The one-dimensional soft-Coulomb model of [Li–He–H]²⁺

Four electrons on a continuous line repel by w(r) = 1/√(r² + 1), in atomic units. Fixed nuclei of charges 3, 2 and 1 at x = −3.25, 0.75 and 3.25 attract each with v(x) = −3/√((x + 3.25)² + 1) − 2/√((x − 0.75)² + 1) − 1/√((x − 3.25)² + 1). E is the lowest singlet, and E′ the second singlet. Nuclear repulsion is not included.

Bounds, including those on v, orbital energies and Onsager's cost, are rounded outwards (lower ones down, upper ones up). Gaps and the percentage recovered come from the printed numbers.

Cutting the line at ±12 with Neumann conditions can only lower E, and v ≥ −0.563 outside. With one, two, three or four electrons out there, their repulsion dropped and the rest bounded as below, the energy is at least −7.354 − 0.563 = −7.917, −5.396 − 2 × 0.563 = −6.522, −3.005 − 3 × 0.563 = −4.694 or −4 × 0.563 = −2.252. So a lower bound for |x| < 12 holds on the whole line, up to −7.917.

At the nuclei, v(−3.25) = −3 − 2/√17 − 1/√43.25 = −3.637, v(0.75) = −3/√17 − 2 − 1/√7.25 = −3.099 and v(3.25) = −3/√43.25 − 2/√7.25 − 1 = −2.199. Inside the cuts, orbitals 1 to 5 have energies of at least −3.005, −2.644, −2.156, −1.879, −1.540. Dropping w gives E ≥ −2 × 3.005 − 2 × 2.644 = −11.298.

Onsager: w is positive definite, so the four electrons with countercharges 1.7, 1.4 and 0.5 at −3.25, 0.75 and 3.25 have energy ≥ 0, self-terms included. In place of their repulsion, v becomes −1.3/√((x + 3.25)² + 1) − 0.6/√((x − 0.75)² + 1) − 0.5/√((x − 3.25)² + 1), at a cost of ½(4 + 1.7² + 1.4² + 0.5²)w(0) + 0.7w(2.5) + 2.38w(4) + 0.85w(6.5) ≤ 5.517. The new levels inside the cuts give E ≥ −2 × 1.150 − 2 × 0.901 − 5.517 = −9.619, recovering 67% of w's effect (about 2.52).

A preliminary trial state gives E ≤ −8.77. Bazley's inequality w ≥ P[P(w + c)⁻¹P]⁻¹P − c holds for any projection P and shift c > 0. If P keeps the orbital products with energy under the cutoff −8.77 + 6c, all others stay at or above −8.77, and a finite matrix gives the bound. Projected singly, the pairs in the orbitals (1,1,2,2), even or odd under exchange, would trade means for harmonic means:
pair | number | ⟨w⟩ | 1/⟨1/(w + 0.02)⟩ − 0.02
(1,1) even | 1 | 0.771 | 0.705
(1,2) odd | 3 | 0.304 − 0.019 ≈ 0.285 | 0.259
(1,2) even | 1 | 0.304 + 0.019 ≈ 0.323 | 0.272
(2,2) even | 1 | 0.706 | 0.597
First order is about −11.298 + 0.771 + 3 × 0.285 + 0.323 + 0.706 ≈ −8.643. The cutoff −8.65 keeps 61 singlets and gives −8.797. The best trial state's main configurations in the first eight orbitals have these uncertified weights.
orbitals | energy | in that matrix's lowest state | in the best trial state
(1,1,2,2) | −2 × 3.005 − 2 × 2.644 = −11.298 | 0.8164 | 0.8113
(1,1,2,3) | −2 × 3.005 − 2.644 − 2.156 = −10.810 | 0.0752 | 0.0746
(1,1,2,4) | −2 × 3.005 − 2.644 − 1.879 = −10.533 | 0.0712 | 0.0727
(1,2,2,3) | −3.005 − 2 × 2.644 − 2.156 = −10.449 | 0.0136 | 0.0126
(1,1,2,5) | −2 × 3.005 − 2.644 − 1.540 = −10.194 | 0.0072 | 0.0078
(1,2,2,5) | −3.005 − 2 × 2.644 − 1.540 = −9.833 | 0.0037 | 0.0043
(1,2,2,4) | −3.005 − 2 × 2.644 − 1.879 = −10.172 | 0.0036 | 0.0037
all others | – | 0.0091 | 0.0130

Rayleigh–Ritz with walls at ±12 gives upper bounds, and gaps are relative to w's effect, 2.52.
c | cutoff | Neumann states | lower | upper | gap | time
0.02 | −8.65 | 61 | −8.797 | −8.774 | 0.91% | 70 ms
0.15 | −7.87 | 158 | −8.7860 | −8.7762 | 0.39% | 0.12 s
0.3 | −6.97 | 392 | −8.7815 | −8.7771 | 0.17% | 0.24 s
0.5 | −5.77 | 1061 | −8.7794 | −8.7775 | 0.075% | 0.99 s
At the fixed cutoff −6.97, c = 0.015 gives −8.7842, c = 0.15 gives −8.7825, c = 0.3 gives −8.7815 and c = 0.33 gives only the omitted states' −6.97 − 6 × 0.33 = −8.95. Altogether −8.7794 ≤ E ≤ −8.7775.

The same method encloses the other state.
state | bound without w (inside the cuts) | main orbitals and weight | lower | upper | minus E
second singlet | −10.810 | (1,1,2,4), 30% | −8.3326 | −8.3308 | [0.4449, 0.4486]

Moving the three nuclei gives:
spacings | nuclear repulsion | that plus E | E′ − E
3, 1.5 | 2w(1.5) + 6w(3) + 3w(4.5) = 3.6576 | [−6.0491, −6.0447] | [0.6209, 0.6294]
3.5, 2 | 2w(2) + 6w(3.5) + 3w(5.5) = 3.0794 | [−6.1165, −6.1122] | [0.5357, 0.5441]
4, 2.5 | 2w(2.5) + 6w(4) + 3w(6.5) = 2.65417 | [−6.1253, −6.1233] | [0.4449, 0.4486]
4.5, 3 | 2w(3) + 6w(4.5) + 3w(7.5) = 2.3305 | [−6.1181, −6.1135] | [0.3525, 0.3616]
5.5, 4 | 2w(4) + 6w(5.5) + 3w(9.5) = 1.8724 | [−6.0928, −6.0876] | [0.2208, 0.2344]
So along this path the total has a local minimum between (3.5, 2) and (4.5, 3).